Confining the equilibrium size of ¹A₁′ in two electrons on six charges 3/4 (centred trigonal bipyramid)

Two electrons move in the continuum around fixed point charges: X(2) and X(3) are the poles of a trigonal bipyramid and X(4), X(5) and X(6) its equator, all at a distance R from X(1) at its centre. In atomic units Ĥ = h₁ + h₂ + 1/r₁₂ + C/R, with h = −∇²/2 − (3/4)/r_X(1) − (3/4)/r_X(2) − (3/4)/r_X(3) − (3/4)/r_X(4) − (3/4)/r_X(5) − (3/4)/r_X(6). Here C/R is the centres' exact repulsion, so C is 5·(9/16)/1 + 6·(9/16)/1.414 + 3·(9/16)/1.732 + (9/16)/2 ≈ 6.455. The point group is D3h, with X(1) at (0, 0, 0)R, X(2) at (0, 0, 1.00)R and X(4) at (1.00, 0, 0)R and the others placed by symmetry. E(R) is the lowest level in ¹A₁′ (totally symmetric). Where is its minimum, with the shape held fixed?

Bounds are rounded outwards (lower ones down, upper ones up), C is rounded down in the bound for small R, and each chord's constant term comes from its rounded slope. Gaps and the percentage come from the printed numbers, and the gaps are rounded up.

At each size, h is replaced by certified lower bounds on its levels, and 1/r₁₂ by the smaller (Q r₁₂ Q)⁻¹ on a set Q of orbital pairs. That is Bazley's lower bound on E, and it also gives a ρ below the next level. A normalized ψ of K correlated Gaussians gives the upper bound λ, with residual r = (Ĥ − λ)ψ. For a shift c that makes Ĥ + c positive, (Ĥ − E)(Ĥ − ρ)/(Ĥ + c) ≥ 0. This weighted form of Temple's inequality puts E within the gap μ(ρ + c)/(ρ − λ) of λ, for a certified μ ≥ ⟨r|(Ĥ + c)⁻¹|r⟩, rounded up far enough to cover the rounding of λ. An uncertified scan with a small basis locates the well and guides the choice of sizes. At R = 3.5, where ρ = −0.235 and c = 2.026:

K | λ | weighted gap
8 | −0.466 | 0.0145·1.791/0.231 ≤ 0.113
16 | −0.4714 | 0.00401·1.791/0.2364 ≤ 0.0304
32 | −0.47288 | 0.000964·1.791/0.23788 ≤ 0.00726
64 | −0.473212 | 0.000124·1.791/0.238212 ≤ 0.000933
128 | −0.4732541 | 1.30×10⁻⁵·1.791/0.2382541 ≤ 0.0000978

The well's lowest upper bound is U = −0.4732541, at R = 3.5. Other sizes, each with its own c, can do with fewer Gaussians where they lie well above that:

R | Bazley | ρ | K | λ | weighted gap | best lower bound L | seconds
1 | 0.4759 | 2.091 | 8 | 0.5332 | 0.00972·5.037/1.5578 ≤ 0.0315 | 0.5017 | 9.4
2.3 | −0.4372 | 0.098 | 32 | −0.41900 | 0.000605·2.392/0.51700 ≤ 0.00280 | −0.42180 | 14
3.18 | −0.4825 | −0.178 | 128 | −0.4710812 | 1.17×10⁻⁵·1.803/0.2930812 ≤ 0.0000720 | −0.4711532 | 110
3.41 | −0.4837 | −0.222 | 128 | −0.4730774 | 1.30×10⁻⁵·1.796/0.2510774 ≤ 0.0000930 | −0.4731704 | 120
3.5 | −0.4833 | −0.235 | 128 | −0.4732541 | 1.30×10⁻⁵·1.791/0.2382541 ≤ 0.0000978 | −0.4733519 | 140
3.62 | −0.4825 | −0.252 | 128 | −0.473080 | 1.39×10⁻⁵·1.795/0.221080 ≤ 0.000113 | −0.473193 | 110
3.85 | −0.4791 | −0.281 | 128 | −0.471738 | 1.46×10⁻⁵·1.813/0.190738 ≤ 0.000139 | −0.471877 | 120
4.7 | −0.4670 | −0.351 | 128 | −0.461236 | 1.81×10⁻⁵·1.926/0.110236 ≤ 0.000317 | −0.461553 | 110
6.4 | −0.4470 | −0.413 | 128 | −0.44339 | 2.18×10⁻⁵·2.419/0.03039 ≤ 0.00174 | −0.44513 | 110
6.9 | −0.4552 | −0.434 | 128 | −0.44231 | 2.51×10⁻⁵·2.471/0.00831 ≤ 0.00747 | −0.44978 | 100
7 | −0.4461 | −0.426 | 128 | −0.44236 | 2.40×10⁻⁵·2.472/0.01636 ≤ 0.00363 | −0.44599 | 110
7.4 | −0.4489 | −0.435 | 128 | −0.44336 | 2.23×10⁻⁵·2.533/0.00836 ≤ 0.00676 | −0.4489 | 100
9.5 | −0.4623 | −0.459 | 32 | −0.4563 | no bound | −0.4623 | 17

Scaling lengths by R turns R²Ĥ into a kinetic energy plus R times a fixed potential, so R²E is concave and lies above its chords. Between sizes a and b, R²(E − U) is therefore at least its own chord less |U|(R − a)(b − R). Give each size with L > U the reach w = R√((L − U)/|U|), rounded down. By Cauchy–Schwarz, E stays above U between two sizes whose reaches add up to more than the step between them:

R | L − U | w | w + next w, against the step
1 | 0.9749541 | 1.43 | 2.188 > 1.3
2.3 | 0.0514541 | 0.758 | 0.969 > 0.88
3.18 | 0.0021009 | 0.211 | 0.2563 > 0.23
3.41 | 0.0000837 | 0.0453 | —
3.5 | −0.0000978 | no reach | —
3.62 | 0.0000611 | 0.0411 | 0.2481 > 0.23
3.85 | 0.0013771 | 0.207 | 0.946 > 0.85
4.7 | 0.0117011 | 0.739 | 2.299 > 1.7
6.4 | 0.0281241 | 1.56 | 3.09 > 0.5
6.9 | 0.0234741 | 1.53 | 3.21 > 0.1
7 | 0.0272641 | 1.68 | 3.35 > 0.4
7.4 | 0.0243541 | 1.67 | 3.11 > 2.1
9.5 | 0.0109541 | 1.44 | —

For small R, uniting the centres and dropping the electrons' repulsion (1s², charge 9/2) gives E ≥ −20.25 + 6.4545/R, which is at least 1.26 up to R = 0.3. Its reach there is 0.574, and 2.004 > 0.7 joins it to R = 1. Over R ≤ 9.5, then, E is lowest between R = 3.41 and 3.62 (±3.0%), which proves a local minimum. The chords there, rounded down to R²E ≥ 5.7315301 − 3.2943117R and 5.9366354 − 3.3529132R, keep E above −0.473368 and −0.473418, so that minimum is in [−0.473418, −0.4732541]. E is at least −0.44513 at R = 6.4 and down to −0.4563 or less at 9.5, so a barrier separates the well from the latter size. Scaling a trial function of kinetic energy T from its own size a gives E(R) ≤ T(a/R)² + (λ − T)(a/R). That is weakest between R = 7.4 and 9.5, where T = 0.4730 and 0.5514, and keeps E below −0.438 all the way. So the barrier is between 0.0281241 and 0.035418 high. The minimum is at least 0.089082 above separated centres with one 1s electron on a charge 3/4 and one 1s electron on another charge 3/4 (−9/32 − 9/32 = −0.5625). Bazley's bounds alone first exceed U at R = 2.3 and 4.7, going outwards.